Three-index conditions on a few orbitals: H₂AsAsH₂, (8e, 8o)

The model geometry is C2h, with these bond lengths in Å: As1–As2 2.46; As1–H1, As1–H2, As2–H3, As2–H4 1.53. Angle: H1–As1–As2 92°. Dihedrals: H1–As1–As2–H3 −89°, H2–As1–As2–H3 180°. H is the Coulomb Hamiltonian of 8 electrons in the 8 natural orbitals of a ¹Ag CASSCF/cc-pVDZ solution, with 31 inner orbitals (12 ag, 4 bg, 4 au, 11 bu) kept full. This finite model is defined by its integrals in double precision, and its lower bounds say nothing about the continuum.

Orbitals (C2h labels; main atomic weights):
1 (bu): mixed; As 4p 55%, H 1s 41%
2 (ag): mixed; As 4p 52%, H 1s 47%
3 (au): mixed; As 4p 50%, H 1s 47%
4 (bg): σ(As–H); H 1s 59%, As 4p 40%
5 (au): mixed; H 1s 51%, As 4p 48%
6 (bu): σ*(As–As, As–H); H 1s 53%, As 4p 32%
7 (bg): mixed; As 4p 56%, H 1s 40%
8 (ag): σ*(As–H); H 1s 43%, As 4p 39%

The determinant Φ with occupations |22220000⟩ lies at −4470.6596 hartree. E is H's lowest singlet eigenvalue, in millihartree (mEh) from there, and −E will be called the correlation energy. On which orbitals must T1 and T2′ be imposed to mend the DQG lower bound?

Energy bounds are rounded outwards (lower ones down, upper ones up). The gaps and percentages that follow come from the printed numbers.

⟨H⟩ is linear in the one- and two-electron density matrices (the moments), so its minimum under conditions that every state obeys is a lower bound, here certified in interval arithmetic. The minimizing moments are called the optimum. With annihilators a, occupations n = a†a and their total N, ⟨B†B⟩ ≥ 0 for any linear combination B of monomials aa (D), a†a† (Q) or a†a (G). For aaa (T1) or a†aa (T2), the three-electron terms cancel in ⟨B†B + BB†⟩ ≥ 0. T2′ is ⟨B†B + CC†⟩ ≥ 0, where C is of type a†aa and B adds single annihilators to it. The moments are spin-invariant, and obey the sum rules ⟨X(N − 8)⟩ = ⟨XS_z⟩ = 0 for X = 1 or a†a.

Full CI (468 ¹Ag functions) gives a state Ψ with the leading weights |22220000⟩ 0.946, |22111010⟩ 0.0056, |21211100⟩ 0.0046, |11220101⟩ 0.0034, |21121001⟩ 0.0032, |22110101⟩ 0.0029 and occupations 1.978, 1.973, 1.972, 1.967, 0.033, 0.027, 0.025, 0.024. Ψ proves E ≤ −64.9017 and is numerically exact, so a lower bound's gap to that is its own slack. DQG gives E ≥ −67.28 in 0.1 s, a gap of 2.3783 mEh, or 3.7% of the correlation energy.

Restricted to k orbitals, T1 and T2′ are matrices with one row for each operator, or k(2k² − k + 1) spin-adapted rows. The DQG optimum, with (uncertified) occupations 1.976, 1.972, 1.971, 1.967, 0.033, 0.027, 0.028, 0.025, violates them by over 10⁻⁵ on 1 of the 28 pairs, 9 of the 56 triples and 46 of the 70 quadruples of orbitals. An eigenvalue is the least value of a condition's mean square over B with coefficients of norm 1. Each line below adds the conditions on one of the most violated sets to DQG, or on all sets of a size at once, as separate matrices.
orbitals | rows | lowest eigenvalue | E ≥ | DQG gap closed
{3,4} | 14 | −0.00026 | −67.28 | 0%
{1,2,8} | 48 | −0.0015 | −67.27 | 0.4%
{3,4,7} | 48 | −0.0011 | −67.28 | 0%
{2,3,4} | 48 | −0.00088 | −67.28 | 0%
{1,3,7,8} | 116 | −0.0033 | −67.27 | 0.4%
{1,2,5,8} | 116 | −0.0022 | −67.27 | 0.4%
{1,2,3,4} | 116 | −0.0021 | −67.23 | 2.1%
{1,2,6,8} | 116 | −0.0020 | −67.27 | 0.4%
all pairs | 392 | – | −67.28 | 0%
all triples | 2688 | – | −67.27 | 0.4%
all quadruples | 8120 | – | −67.16 | 5.0%

Now grow the best of those quadruples, 1, 2, 3 [mixed] and 4 [σ(As–H)], by adding each time the orbital that exposes the lowest eigenvalue. The DQG optimum violates T2′ on the set. Take B₁ = a†₄↓a₃↑a₂↑ and B₂ = a†₃↓a₄↑a₂↑ (braces are anticommutators).
rounded mean of | Ψ | DQG
{B₁†, B₁} = n₂↑n₃↑(1−n₄↓) + (1−n₂↑)(1−n₃↑)n₄↓ = n₄↓ + n₂↑n₃↑ − n₂↑n₄↓ − n₃↑n₄↓ | 0.0081 | 0.0077
{B₂†, B₂} = n₂↑(1−n₃↓)n₄↑ + (1−n₂↑)n₃↓(1−n₄↑) | 0.0064 | 0.0030
{B₁†, B₂} = −[n₂↑ + (1−n₂↑)]a†₃↑a†₃↓a₄↓a₄↑ = −a†₃↑a†₃↓a₄↓a₄↑ | −0.0045 | −0.0057
In the last column the cross term's size exceeds the Cauchy–Schwarz limit √(0.0077×0.0030) = 0.0048. For B = B₁ + 2B₂, ⟨B†B + BB†⟩ = 0.0077 + 4×0.0030 − 4×0.0057 = −0.0031, against 0.0157 in Ψ. With 116 rows on {1,2,3,4} (0.2 s), E ≥ −67.23: 2.1% of the DQG gap is closed.

Adding orbital 5, 6, 7 or 8 would expose an eigenvalue of −0.0018, −0.0016, −0.0022 or −0.0017, so 7 [mixed] is next. The previous optimum violates T2′ on the enlarged set. Take B₁ = a†₄↓a₇↑a₂↑, B₂ = a†₃↓a₇↑a₁↑, B₃ = a†₂↓a₇↑a₄↑ and B₄ = a†₁↓a₇↑a₃↑.
rounded mean of | Ψ | optimum
{B₁†, B₁} = n₂↑(1−n₄↓)n₇↑ + (1−n₂↑)n₄↓(1−n₇↑) = n₄↓ − n₂↑n₄↓ + n₂↑n₇↑ − n₄↓n₇↑ | 0.0114 | 0.0126
{B₂†, B₂} = n₁↑(1−n₃↓)n₇↑ + (1−n₁↑)n₃↓(1−n₇↑) | 0.0098 | 0.0121
{B₃†, B₃} = (1−n₂↓)n₄↑n₇↑ + n₂↓(1−n₄↑)(1−n₇↑) | 0.0109 | 0.0044
{B₄†, B₄} = (1−n₁↓)n₃↑n₇↑ + n₁↓(1−n₃↑)(1−n₇↑) | 0.0095 | 0.0030
{B₁†, B₂} = −[n₇↑ + (1−n₇↑)]a†₂↑a†₃↓a₄↓a₁↑ = −a†₂↑a†₃↓a₄↓a₁↑ | −0.0029 | −0.0002
{B₁†, B₃} = −[n₇↑ + (1−n₇↑)]a†₂↑a†₂↓a₄↓a₄↑ = −a†₂↑a†₂↓a₄↓a₄↑ | −0.0043 | −0.0043
{B₁†, B₄} = [n₇↑ + (1−n₇↑)]a†₁↓a†₂↑a₄↓a₃↑ = a†₁↓a†₂↑a₄↓a₃↑ | −0.0034 | −0.0039
{B₂†, B₃} = [n₇↑ + (1−n₇↑)]a†₁↑a†₂↓a₄↑a₃↓ = a†₁↑a†₂↓a₄↑a₃↓ | −0.0034 | −0.0039
{B₂†, B₄} = −[n₇↑ + (1−n₇↑)]a†₁↑a†₁↓a₃↓a₃↑ = −a†₁↑a†₁↓a₃↓a₃↑ | −0.0029 | −0.0036
{B₃†, B₄} = −[n₇↑ + (1−n₇↑)]a†₁↓a†₄↑a₃↑a₂↓ = −a†₁↓a†₄↑a₃↑a₂↓ | −0.0029 | −0.0002
For B = B₁ + B₂ + 2B₃ + 2B₄, the last column gives ⟨B†B + BB†⟩ = 0.0126 + 0.0121 + 4×0.0044 + 4×0.0030 − 2×0.0002 − 4×0.0043 − 4×0.0039 − 4×0.0039 − 4×0.0036 − 8×0.0002 = −0.0105, against 0.0178 in Ψ. With 230 rows on {1,2,3,4,7} (0.2 s), E ≥ −67.13: 6.3% of the DQG gap is closed.

Adding orbital 5, 6 or 8 would expose an eigenvalue of −0.0042, −0.0026 or −0.0031, so 5 [mixed] is next. The previous optimum violates T1 on the enlarged set. Take B₁ = a₇↓a₃↑a₁↑, B₂ = a₅↓a₃↑a₂↑ and B₃ = a₇↓a₄↑a₂↑.
rounded mean of | Ψ | optimum
{B₁†, B₁} = n₁↑n₃↑n₇↓ + (1−n₁↑)(1−n₃↑)(1−n₇↓) = 1 − n₁↑ − n₃↑ − n₇↓ + n₁↑n₃↑ + n₁↑n₇↓ + n₃↑n₇↓ | 0.00669 | 0.00463
{B₂†, B₂} = n₂↑n₃↑n₅↓ + (1−n₂↑)(1−n₃↑)(1−n₅↓) | 0.00805 | 0.00450
{B₃†, B₃} = n₂↑n₄↑n₇↓ + (1−n₂↑)(1−n₄↑)(1−n₇↓) | 0.00590 | 0.00351
{B₁†, B₂} = [n₃↑ + (1−n₃↑)]a†₁↑a†₇↓a₅↓a₂↑ = a†₁↑a†₇↓a₅↓a₂↑ | −0.00246 | 0.00048
{B₁†, B₃} = [n₇↓ + (1−n₇↓)]a†₁↑a†₃↑a₄↑a₂↑ = a†₁↑a†₃↑a₄↑a₂↑ | 0.00000 | −0.00200
{B₂†, B₃} = [n₂↑ + (1−n₂↑)]a†₃↑a†₅↓a₇↓a₄↑ = a†₃↑a†₅↓a₇↓a₄↑ | −0.00459 | −0.00382
For B = B₁ + 2B₂ + 3B₃, the last column gives ⟨B†B + BB†⟩ = 0.00463 + 4×0.00450 + 9×0.00351 + 4×0.00048 − 6×0.00200 − 12×0.00382 = −0.00170, against 0.02707 in Ψ.
The previous optimum violates T2′ on the enlarged set. Take B₁ = a†₄↓a₅↑a₄↑, B₂ = a†₃↓a₅↑a₃↑, B₃ = a†₂↓a₅↑a₂↑ and B₄ = a†₁↓a₅↑a₁↑.
rounded mean of | Ψ | optimum
{B₁†, B₁} = n₄↑(1−n₄↓)n₅↑ + (1−n₄↑)n₄↓(1−n₅↑) = n₄↓ − n₄↑n₄↓ + n₄↑n₅↑ − n₄↓n₅↑ | 0.01115 | 0.00683
{B₂†, B₂} = n₃↑(1−n₃↓)n₅↑ + (1−n₃↑)n₃↓(1−n₅↑) | 0.01012 | 0.00608
{B₃†, B₃} = n₂↑(1−n₂↓)n₅↑ + (1−n₂↑)n₂↓(1−n₅↑) | 0.00926 | 0.00502
{B₄†, B₄} = n₁↑(1−n₁↓)n₅↑ + (1−n₁↑)n₁↓(1−n₅↑) | 0.00816 | 0.00488
{B₁†, B₂} = [n₅↑ + (1−n₅↑)]a†₃↓a†₄↑a₄↓a₃↑ = a†₃↓a†₄↑a₄↓a₃↑ | −0.00435 | −0.00241
{B₁†, B₃} = [n₅↑ + (1−n₅↑)]a†₂↓a†₄↑a₄↓a₂↑ = a†₂↓a†₄↑a₄↓a₂↑ | −0.00373 | −0.00199
{B₁†, B₄} = [n₅↑ + (1−n₅↑)]a†₁↓a†₄↑a₄↓a₁↑ = a†₁↓a†₄↑a₄↓a₁↑ | −0.00284 | −0.00223
{B₂†, B₃} = [n₅↑ + (1−n₅↑)]a†₂↓a†₃↑a₃↓a₂↑ = a†₂↓a†₃↑a₃↓a₂↑ | −0.00304 | −0.00200
{B₂†, B₄} = [n₅↑ + (1−n₅↑)]a†₁↓a†₃↑a₃↓a₁↑ = a†₁↓a†₃↑a₃↓a₁↑ | −0.00246 | −0.00137
{B₃†, B₄} = [n₅↑ + (1−n₅↑)]a†₁↓a†₂↑a₂↓a₁↑ = a†₁↓a†₂↑a₂↓a₁↑ | −0.00288 | −0.00157
For B = B₁ + B₂ + B₃ + B₄, the last column gives ⟨B†B + BB†⟩ = 0.00683 + 0.00608 + 0.00502 + 0.00488 − 2×0.00241 − 2×0.00199 − 2×0.00223 − 2×0.00200 − 2×0.00137 − 2×0.00157 = −0.00033, against 0.00009 in Ψ. With 402 rows on {1,2,3,4,5,7} (0.4 s), E ≥ −66.404: 37% of the DQG gap is closed.

Adding orbital 6 or 8 would expose an eigenvalue of −0.0051 or −0.0067, so 8 [σ*(As–H)] is next. The previous optimum violates T1 on the enlarged set. Take B₁ = a₅↑a₄↑a₂↑, B₂ = a₇↑a₃↑a₂↑ and B₃ = a₈↑a₂↑a₁↑.
rounded mean of | Ψ | optimum
{B₁†, B₁} = n₂↑n₄↑n₅↑ + (1−n₂↑)(1−n₄↑)(1−n₅↑) = 1 − n₂↑ − n₄↑ − n₅↑ + n₂↑n₄↑ + n₂↑n₅↑ + n₄↑n₅↑ | 0.0069 | 0.0072
{B₂†, B₂} = n₂↑n₃↑n₇↑ + (1−n₂↑)(1−n₃↑)(1−n₇↑) | 0.0063 | 0.0038
{B₃†, B₃} = n₁↑n₂↑n₈↑ + (1−n₁↑)(1−n₂↑)(1−n₈↑) | 0.0057 | 0.0014
{B₁†, B₂} = [n₂↑ + (1−n₂↑)]a†₄↑a†₅↑a₇↑a₃↑ = a†₄↑a†₅↑a₇↑a₃↑ | −0.0042 | −0.0023
{B₁†, B₃} = −[n₂↑ + (1−n₂↑)]a†₄↑a†₅↑a₈↑a₁↑ = −a†₄↑a†₅↑a₈↑a₁↑ | 0.0027 | 0.0011
{B₂†, B₃} = −[n₂↑ + (1−n₂↑)]a†₃↑a†₇↑a₈↑a₁↑ = −a†₃↑a†₇↑a₈↑a₁↑ | 0.0025 | 0.0024
For B = B₁ + 2B₂ − 3B₃, the last column gives ⟨B†B + BB†⟩ = 0.0072 + 4×0.0038 + 9×0.0014 − 4×0.0023 − 6×0.0011 − 12×0.0024 = −0.0096, against 0.0204 in Ψ.
The previous optimum violates T2′ on the enlarged set. Take B₁ = a†₅↓a₈↑a₇↑, B₂ = a†₇↓a₈↑a₅↑ and B₃ = a†₈↓a₇↑a₅↑.
rounded mean of | Ψ | optimum
{B₁†, B₁} = (1−n₅↓)n₇↑n₈↑ + n₅↓(1−n₇↑)(1−n₈↑) = n₅↓ − n₅↓n₇↑ − n₅↓n₈↑ + n₇↑n₈↑ | 0.0090 | 0.0112
{B₂†, B₂} = n₅↑(1−n₇↓)n₈↑ + (1−n₅↑)n₇↓(1−n₈↑) | 0.0061 | 0.0056
{B₃†, B₃} = n₅↑n₇↑(1−n₈↓) + (1−n₅↑)(1−n₇↑)n₈↓ | 0.0063 | 0.0013
{B₁†, B₂} = −[n₈↑ + (1−n₈↑)]a†₇↑a†₇↓a₅↓a₅↑ = −a†₇↑a†₇↓a₅↓a₅↑ | −0.0041 | −0.0020
{B₁†, B₃} = [n₇↑ + (1−n₇↑)]a†₈↑a†₈↓a₅↓a₅↑ = a†₈↑a†₈↓a₅↓a₅↑ | 0.0038 | 0.0037
{B₂†, B₃} = −[n₅↑ + (1−n₅↑)]a†₈↑a†₈↓a₇↓a₇↑ = −a†₈↑a†₈↓a₇↓a₇↑ | −0.0030 | −0.0029
For B = B₁ − B₂ − 3B₃, the last column gives ⟨B†B + BB†⟩ = 0.0112 + 0.0056 + 9×0.0013 + 2×0.0020 − 6×0.0037 − 6×0.0029 = −0.0071, against 0.0392 in Ψ. With 644 rows on {1,2,3,4,5,7,8} (0.9 s), E ≥ −65.798: 62% of the DQG gap is closed.

Orbital 6 [σ*(As–As, As–H)] comes last. With 968 rows on {1,2,3,4,5,6,7,8} (1.9 s), E ≥ −64.9086: 99.7% of the DQG gap is closed, and 0.0069 mEh (0.011% of the correlation energy) is left.

Leaving one orbital out loses part of the full gain, from DQG to T1 and T2′ on all orbitals:
orbital | occupation in Ψ | E ≥ | share of the full gain lost
1 [mixed] | 1.978 | −65.881 | 41%
2 [mixed] | 1.973 | −65.763 | 36%
3 [mixed] | 1.972 | −65.756 | 36%
4 [σ(As–H)] | 1.967 | −65.619 | 30%
5 [mixed] | 0.033 | −65.907 | 42%
6 [σ*(As–As, As–H)] | 0.027 | −65.798 | 38%
7 [mixed] | 0.025 | −65.939 | 43%
8 [σ*(As–H)] | 0.024 | −65.884 | 41%

So 7 of the 8 orbitals, with 67% of the rows, bring 62% of what all 8 gain.